A one-dimensional cluster A₂B₂ with contact forces

The real line holds two bosons A of mass 9 and two bosons B of mass 2. H = Σpᵢ²/2mᵢ + Σgᵢⱼδ(xᵢ − xⱼ) over six pairs (ħ = 1), where g(AA) = 1, g(AB) = −2 and g(BB) = −1. Is A₂B₂ stable, and where is the bottom E of its spectrum?

Decimal bounds, including those on the margin of stability, are rounded outwards (lower ones down, upper ones up). Percentages come from the printed bounds.

A pair of reduced mass μ has the cusp exp(−κ|x|), with κ = −μg: κ(AA) = −1 × 9/2 = −9/2, κ(AB) = 2 × 18/11 = 36/11 and κ(BB) = 1 × 1 = 1. So AB is bound at −½ × 36/11 × 2 = −36/11 and B₂ is bound at −½ × 1 × 1 = −1/2.

Hall–Post: the internal kinetic energy is the sum of the pairs' relative ones with weights (mᵢ + mⱼ)/22, and each weight divides that pair's energy. Dropping the AA repulsion leaves E ≥ −4 × (36/11)/(1/2) − (1/2)/(2/11) = −1273/44 ≥ −28.9319.

Barta: E is at least the least Hψ/ψ of any positive ψ. The product ψ of the six cusps cancels every δ, and decays in each gap at the rate a = Σκ of the pairs spanning it. With vᵢ = −∂ᵢ ln ψ/mᵢ, the four orderings up to reflection have
ordering | a | v | Hψ/ψ = −Σ½mv² | probability
AABB | 45/22, 144/11, 83/11 | −5/22, −27/22, 61/22, 83/22 | −225/968 − 6561/968 − 3721/484 − 6889/484 = −1273/44 | 0.0724
ABAB | 45/22, 67/22, 83/11 | −5/22, −1/2, −1/2, 83/22 | −225/968 − 1/4 − 9/8 − 6889/484 = −697/44 | 0.3113
ABBA | 45/22, 67/22, 45/22 | −5/22, −1/2, 1/2, 5/22 | −225/968 − 1/4 − 1/4 − 225/968 = −467/484 | 0.5741
BAAB | 83/11, 67/22, 83/11 | −83/22, 1/2, −1/2, 83/22 | −6889/484 − 9/8 − 9/8 − 6889/484 = −14867/484 | 0.0422
The least value, in BAAB, proves E ≥ −14867/484 ≥ −30.7170. The probabilities go as 1/Πa, halved for ABBA and BAAB with no separate mirror image, and averaging with their unrounded values gives E ≤ −8.8758.

The v need not be a gradient. Squaring ∂ᵢ + mᵢvᵢ proves E ≥ −max Σ½mv² whenever the separation speeds of two neighbours, before and after their exchange, add up to at least −2g: −2 for AA, 4 for AB and 2 for BB. The optimum rounds to this, with v reversed and negated in mirror images.
ordering | v | Σ½mv²
AABB | −0.07, −1.07, 2.05, 3.05 | 18.6791
ABAB | −1.1, −0.46, 0.42, 3.5 | 18.7004
ABBA | −1.42, −0.5, 0.5, 1.42 | 18.6476
BAAB | −2.86, 0.5, −0.5, 2.86 | 18.6092
In AABB, for instance, AA has 2 × (−1) = −2, AB has 3.12 + 0.88 = 4 with ABAB and BB has 2 × 1 = 2. Hence E ≥ −18.7004.

For an upper bound, let the rate in a gap depend freely on the two groups that it separates: a = 6.8 for A–AB₂, 6.7 for B–A₂B, 12 for A₂–B₂ and 7.4 for AB–AB.
ordering | probability | v | Σ½mv² | contacts Σga
AABB | 0.2357 | −34/45, −26/45, 2.65, 3.35 | 22.32 | 6.8 − 24 − 6.7 = −23.9
ABAB | 0.3821 | −34/45, −0.3, 7/90, 3.35 | 13.91 | −13.6 − 14.8 − 13.4 = −41.8
ABBA | 0.1883 | −34/45, −0.3, 0.3, 34/45 | 5.318 | −13.6 − 7.4 − 13.6 = −34.6
BAAB | 0.1939 | −3.35, −7/90, 7/90, 3.35 | 22.50 | −13.4 + 7.4 − 13.4 = −19.4
The unrounded entries give E ≤ −15.9436, and sums of 3, 8 and 24 such functions, with identical particles told apart and then symmetrized, give −16.3855, −16.6526 and −16.6992 (0.78 s).

Against E ≤ −16.6992, relative gaps are 73% for Hall–Post, 84% for Barta and 12% for the unrounded v, whose bound is −18.6642 (6 ms). Dropping the AA repulsion lowers that to −20.750. Uncertified, the optimum's multipliers (and the trial state) give probability 0.313 (0.385) to ABAB, 0.331 (0.264) to AABB and 0.270 (0.203) to BAAB, the trial state's three likeliest orderings, while ⟨δ⟩ is 0.53 (2.49) for AA, 4.33 (4.10) for AB and 3.20 (3.09) for BB.

The same bound on the fragments gives thresholds of at least −8.6285 for A + AB₂, at least −7.7282 for B + A₂B, −72/11 for AB + AB and −1/2 for A₂ + B₂. So A₂B₂ is stable, by at least 8.0707, or about 48% of |E|.